A two-dimensional donor in a disc with a magnetic field: local-energy bounds

In effective atomic units, H = ½(−i∇ + A)² − 1/r acts in the 2D continuum region r < 4, with ψ = 0 at r = 4. The vector potential A_φ = 0.05r describes a uniform field B = 0.1. States go as e^(imφ). Bound E, the lowest level with m = −2, from both sides. Levels are counted within that sector.

Bounds, including intermediate ones, are rounded outwards (lower ones down, upper ones up). Gaps and shortfalls come from the printed numbers.

Here ½(m/r + A_φ)² = 2/r² − 0.1 + 0.00125r². The terms −0.1 + 0.00125r² are at least −0.1. Removing the wall at r = 4 lowers every level, to the Coulomb level n = 2 + 1/2 = 5/2, so E ≥ −1²/(2·2.5²) − 0.1 = −0.1800. A share 0.31 of the kinetic energy holds −1/r above its level n = 5/2, −0.08/0.31. The other 0.69 sees the empty cavity, whose lowest level exceeds 0.8242, so E ≥ 0.69·0.8242 − 0.08/0.31 − 0.1 ≥ 0.2106. The tangent 1/r ≤ (7/8)/r² + 2/7 turns the empty cavity's Bessel order 2 into 3/2. That function's first positive zero exceeds 4.493, so E ≥ 4.493²/32 − 2/7 − 0.1 ≥ 0.2451.

Put r = 4x and write the radial function as r² f(x). On 0 < x < 1,
  Hf = [−25x f″ − 125f′ − (200 + 80x − 16x³)f]/(800x).
The boundary condition is f(1) = 0. If f > 0 inside, E lies between the extremes of the local energy e = Hf/f (Barta). For e to stay finite, f needs f′(0) = −(8/5)f(0) (the cusp) and f″(1) = −5f′(1).

For f = a₀ + a₁x + a₂x² + a₃x³ that means 8a₀ + 5a₁ = 0, a₀ + a₁ + a₂ + a₃ = 0 and 5a₁ + 12a₂ + 21a₃ = 0, so f = 45 − 72x + 23x² + 4x³ = (1 − x)(45 − 27x − 4x²). Then e = (975 + 740x + 260x² − 108x³ − 16x⁴)/(9000 − 5400x − 800x²), which is least at x = 0 and greatest at x = 1, so 13/120 ≤ E ≤ 0.662.

Degree 4 allows:
  f = (1 − x)(25 − 15x − 12x² + 8x³) = 25 − 40x + 3x² + 20x³ − 8x⁴,
  f′ = −40 + 6x + 60x² − 32x³,
  f″ = 6 + 120x − 96x²,
  800x·Hf = 5100x − 7900x² + 2560x³ − 640x⁴ + 688x⁵ + 320x⁶ − 128x⁷,
  e = (1275 − 700x − 60x² − 220x³ − 48x⁴ + 32x⁵)/(5000 − 3000x − 2400x² + 1600x³).
Expand both polynomials in x^j(1 − x)^(5 − j):
j | numerator | denominator | ratio
0 | 1275 | 5000 | 0.2550
1 | 5675 | 22000 | 0.2580
2 | 9890 | 35600 | 0.2778
3 | 8150 | 26400 | 0.3087
4 | 2907 | 9000 | 0.3230
5 | 279 | 1200 | 0.2325
The denominators are positive, so f has no other zero and e is a weighted mean of the ratios. Rows 5 and 4 prove 0.2325 ≤ E ≤ 0.3230. Subdivision sharpens that to 0.2325 ≤ E ≤ 0.2970, with e least at x = 1.

Degree 7 does better:
  f = (1 − x)(145 − 87x − 82x² + 52x³ + 24x⁴ − 22x⁵ + 4x⁶) = 145 − 232x + 5x² + 134x³ − 28x⁴ − 46x⁵ + 26x⁶ − 4x⁷,
  f′ = −232 + 10x + 402x² − 112x³ − 230x⁴ + 156x⁵ − 28x⁶,
  f″ = 10 + 804x − 336x² − 920x³ + 780x⁴ − 168x⁵,
  800x·Hf = 33300x − 52790x² − 2480x³ + 42918x⁴ − 27480x⁵ + 8324x⁶ − 1728x⁷ − 416x⁸ + 416x⁹ − 64x¹⁰,
  e = (16650 − 9745x − 10985x² + 10474x³ − 3266x⁴ + 896x⁵ + 32x⁶ − 176x⁷ + 32x⁸)/(58000 − 34800x − 32800x² + 20800x³ + 9600x⁴ − 8800x⁵ + 1600x⁶).
Expand both polynomials in x^j(1 − x)^(8 − j):
j | numerator | denominator | ratio
0 | 16650 | 58000 | 0.28707
1 | 123455 | 429200 | 0.28764
2 | 387000 | 1347600 | 0.28718
3 | 672319 | 2341200 | 0.28717
4 | 708754 | 2463600 | 0.28769
5 | 464197 | 1611600 | 0.28803
6 | 184644 | 642000 | 0.28761
7 | 40957 | 142800 | 0.28681
8 | 3912 | 13600 | 0.28765
Rows 7 and 5, rounded outwards, prove 0.28681 ≤ E ≤ 0.28804. Subdivision sharpens that to 0.28706 ≤ E ≤ 0.28765, with e least at x = 0.

The next level in the sector is Δ ≈ 1.28 higher. Polynomials fitted to flatten e about a numerical solution's energy, checked exactly, give:
degree | lower | upper | gap/Δ | seconds
5 | 0.281 | 0.295 | 0.011 | 0.009
7 | 0.28742 | 0.28761 | 1.5e-4 | 0.01
9 | 0.2875165 | 0.2875179 | 1.1e-6 | 0.01

At E ≈ 0.2875 the eigenfunction's series begins 1 − 1.6x + 0.0333x² + 0.932x³ − 0.226x⁴ − 0.239x⁵, and f/145 begins 1 − 1.6x + 0.0345x² + 0.924x³ − 0.193x⁴ − 0.317x⁵. The printed f of degree 7 has ⟨r⟩ ≈ 2.366, against 2.366 for the eigenfunction (both uncertified). Its bounds are 4.6e-4 Δ apart, while its mean energy is only 2.0e-9 Δ above E (from unrounded values). The comparison bounds fall short of the best upper bound by 0.37 Δ (free atom), 0.060 Δ (shared kinetic energy) and 0.033 Δ (inverse-square tangent).

The sector's lowest level of H + g/r is concave in g, with slope ⟨1/r⟩. Local-energy bounds put it above 0.33337 at g = 0.1, above 0.24130 at g = −0.1 and below 0.28752 at g = 0. The two chords give 0.4585 ≤ ⟨1/r⟩ ≤ 0.4622.